Limits on short-range order in an alloy on the strained honeycomb lattice

The infinite strained honeycomb lattice has sites (0,0), (0,2), repeated with periods (1,3) and (−1,3), with metric R² = 4x² + y². A fraction θ of the sites hold solute atoms (n = 1), and the rest host atoms (n = 0). Each symmetry class of pairs has a mean P = ⟨nᵢnⱼ⟩ and a Warren–Cowley parameter α = (P − θ²)/(θ − θ²).

class | R² | example | pairs per site
1 | 4 | (0,0) to (0,2) | 1/2
2 | 5 | (1,−1) to (0,0) | 1
3 | 13 | (0,0) to (1,3) | 2
4 | 16 | (0,0) to (2,0) | 1

Bound α₄ from both sides, over all arrangements with (θ, α₁, α₂, α₃) = (1/5, −0.25, 0, −0.05), (2/5, 0.25, −0.25, −0.35), (1/2, −1, 0.05, −0.05), (1/5, −0.15, 0.3, 0.4) or (1/4, 0.6, 0.05, 0.3).

An inequality that holds in every state of a small cluster can be averaged over all the cluster's symmetry images. That makes it a linear constraint on the moments (θ, P₁, P₂, P₃, P₄) in any configuration, periodic or not. Below, a, b, c, … are the values on a cluster's sites, in order, and brackets give the classes of their pairs. Coexisting domains of periodic structures attain any weighted mean of their moments.

For (1/5, −0.25, 0, −0.05), P = (1 + 4α)/25.
Trivially P₁ ≥ 0, so α₁ ≥ −1/4. Let I be the pure host, with moments (0, 0, 0, 0, 0). Let II be solute atoms only at (0,0), (2,2), with periods (2,6), (−2,6) (8-site cell), with moments (1/4, 0, 0, 0, 0). The mixture (1/5) I + (4/5) II attains it.
On the pair a (0,0), b (0,2) [in class 1], L₁ = ⟨b(1−a)⟩ = θ − P₁ ≥ 0.
P₁ = θ − L₁ ≤ 1/5, so α₁ ≤ 1. Let III be the pure solute, with moments (1, 1, 1, 1, 1). The mixture (4/5) I + (1/5) III attains it.

Now fix α₁ = −0.25, so that P₁ = 0.
Trivially P₂ ≥ 0, so α₂ ≥ −1/4. The mixture (1/5) I + (4/5) II attains it.
On (1,−1), (0,0) [in class 2], L₂ = ⟨a(1−b)⟩ = θ − P₂ ≥ 0.
P₂ = θ − L₂ ≤ 1/5, so α₂ ≤ 1. Let IV be solute atoms only where y ≡ 0, 5 mod 6 (4-site cell), with moments (1/2, 0, 1/2, 0, 1/2). The mixture (3/5) I + (2/5) IV attains it.

Now fix α₂ = 0, so that P₁ = 0 and P₂ = 1/25.
Trivially P₃ ≥ 0, so α₃ ≥ −1/4. The mixture (7/25) I + (16/25) II + (2/25) IV attains it.
On the triangle a (1,−1), b (0,0), c (0,2) [bc in class 1; ab in 2; ac in 3], the integer N = b+c−a has ⟨N⟩ = θ and ⟨N²⟩ = 3θ + 2P₁ − 2P₂ − 2P₃, so N(N−1) ≥ 0 gives L₃ = θ + P₁ − P₂ − P₃ ≥ 0.
P₃ = θ + P₁ − P₂ − L₃ ≤ 4/25, so α₃ ≤ 3/4. Let V be solute atoms only where y ≡ 0 mod 3 (2-site cell), with moments (1/2, 0, 0, 1/2, 1/2). The mixture (3/5) I + (8/25) V + (2/25) IV attains it.

Now fix α₃ = −0.05, so that P₁ = 0, P₂ = 1/25 and P₃ = 4/125.
Trivially P₄ ≥ 0, so α₄ ≥ −1/4. Let VI be solute atoms only where x − y ≡ 0 mod 3 (6-site cell), with moments (1/3, 0, 1/6, 0, 0). Let VII be solute atoms only where x + y ≡ 0 mod 4 (4-site cell), with moments (1/2, 0, 1/4, 1/4, 0). The mixture (43/125) I + (12/25) II + (6/125) VI + (16/125) VII attains it.
On (0,0), (2,0) [in class 4], L₄ = ⟨b(1−a)⟩ = θ − P₄ ≥ 0.
P₄ = θ − L₄ ≤ 1/5, so α₄ ≤ 1. Let VIII be solute atoms only where y ≡ 0, 5 mod 9 (6-site cell), with moments (1/3, 0, 0, 0, 1/3). The mixture (59/125) I + (48/125) VIII + (8/125) V + (2/25) IV attains it. These bounds on α₄ span 100% of a lone pair's range, −1/4 to 1.

For (2/5, 0.25, −0.25, −0.35), P = (4 + 6α)/25, so P₁ = 11/50, P₂ = 1/10 and P₃ = 19/250.
On (0,0), (2,0), (1,3) [ac, bc in 3; ab in 4], (a+b+c−1)(a+b+c−2) ≥ 0 gives L₅ = 1 − 3θ + 2P₃ + P₄ ≥ 0.
P₄ = 3θ + L₅ − 1 − 2P₃ ≥ 6/125, so α₄ ≥ −7/15. Let IX be solute atoms only where x ≡ 0 mod 3 (6-site cell), with moments (1/3, 1/3, 0, 0, 0). Let X be solute atoms only where x ≡ 0 mod 2 (4-site cell), with moments (1/2, 1/2, 0, 0, 1/2). The mixture (3/125) VI + (72/125) IX + (38/125) VII + (1/25) IV + (7/125) X attains it.
P₄ = θ − L₄ ≤ 2/5, so α₄ ≤ 1. The mixture (3/25) I + (117/250) VIII + (6/125) IV + (36/125) X + (19/250) III attains it. These bounds on α₄ span 88% of a lone pair's range, −2/3 to 1.

For (1/2, −1, 0.05, −0.05), P = (1 + α)/4, so P₁ = 0, P₂ = 21/80 and P₃ = 19/80.
P₄ = 3θ + L₅ − 1 − 2P₃ ≥ 1/40, so α₄ ≥ −9/10. The mixture (19/20) VII + (1/20) IV attains it.
P₄ = θ − L₄ ≤ 1/2, so α₄ ≤ 1. The mixture (19/40) V + (21/40) IV attains it. These bounds on α₄ span 95% of a lone pair's range, −1 to 1.

For (1/5, −0.15, 0.3, 0.4), P = (1 + 4α)/25, so P₁ = 2/125, P₂ = 11/125 and P₃ = 13/125.
On the sites of L₅, (a+b−c)(a+b−c−1) ≥ 0 gives L₆ = θ − 2P₃ + P₄ ≥ 0.
P₄ = 2P₃ + L₆ − θ ≥ 1/125, so α₄ ≥ −1/5. Let XI be solute atoms only where 3x − y ≡ 0, 1 mod 9 (6-site cell), with moments (1/3, 0, 0, 1/6, 0). Let XII be solute atoms only where 3x − y ≡ 0, 10 mod 12 (4-site cell), with moments (1/2, 1/2, 1/4, 1/4, 0). The mixture (73/125) I + (6/125) XI + (2/125) V + (8/25) VII + (4/125) XII attains it.
P₄ = θ − L₄ ≤ 1/5, so α₄ ≤ 1. The mixture (74/125) I + (9/125) VIII + (22/125) V + (18/125) IV + (2/125) III attains it. These bounds on α₄ span 96% of a lone pair's range, −1/4 to 1.

For (1/4, 0.6, 0.05, 0.3), P = (1 + 3α)/16, so P₁ = 7/40, P₂ = 23/320 and P₃ = 19/160.
On a (−1,−1), b (1,−1), c (0,0), d (0,2) [cd in 1; ac, bc in 2; ad, bd in 3; ab in 4], N = a+b+c−d has ⟨N⟩ = 2θ and ⟨N²⟩ = 4θ − 2P₁ + 4P₂ − 4P₃ + 2P₄, so N(N−1) ≥ 0 gives L₇ = θ − P₁ + 2P₂ − 2P₃ + P₄ ≥ 0.
P₄ = P₁ + 2P₃ + L₇ − θ − 2P₂ ≥ 3/160, so α₄ ≥ −7/30. The mixture (33/80) I + (27/160) XI + (3/32) IX + (3/80) V + (23/80) XII attains it.
P₄ = θ − L₄ ≤ 1/4, so α₄ ≤ 1. The mixture (87/160) I + (27/320) VIII + (3/32) V + (33/160) X + (23/320) III attains it. These bounds on α₄ span 93% of a lone pair's range, −1/3 to 1.

The searches whose results were kept took under 0.01 s, with candidate clusters and inequalities already listed.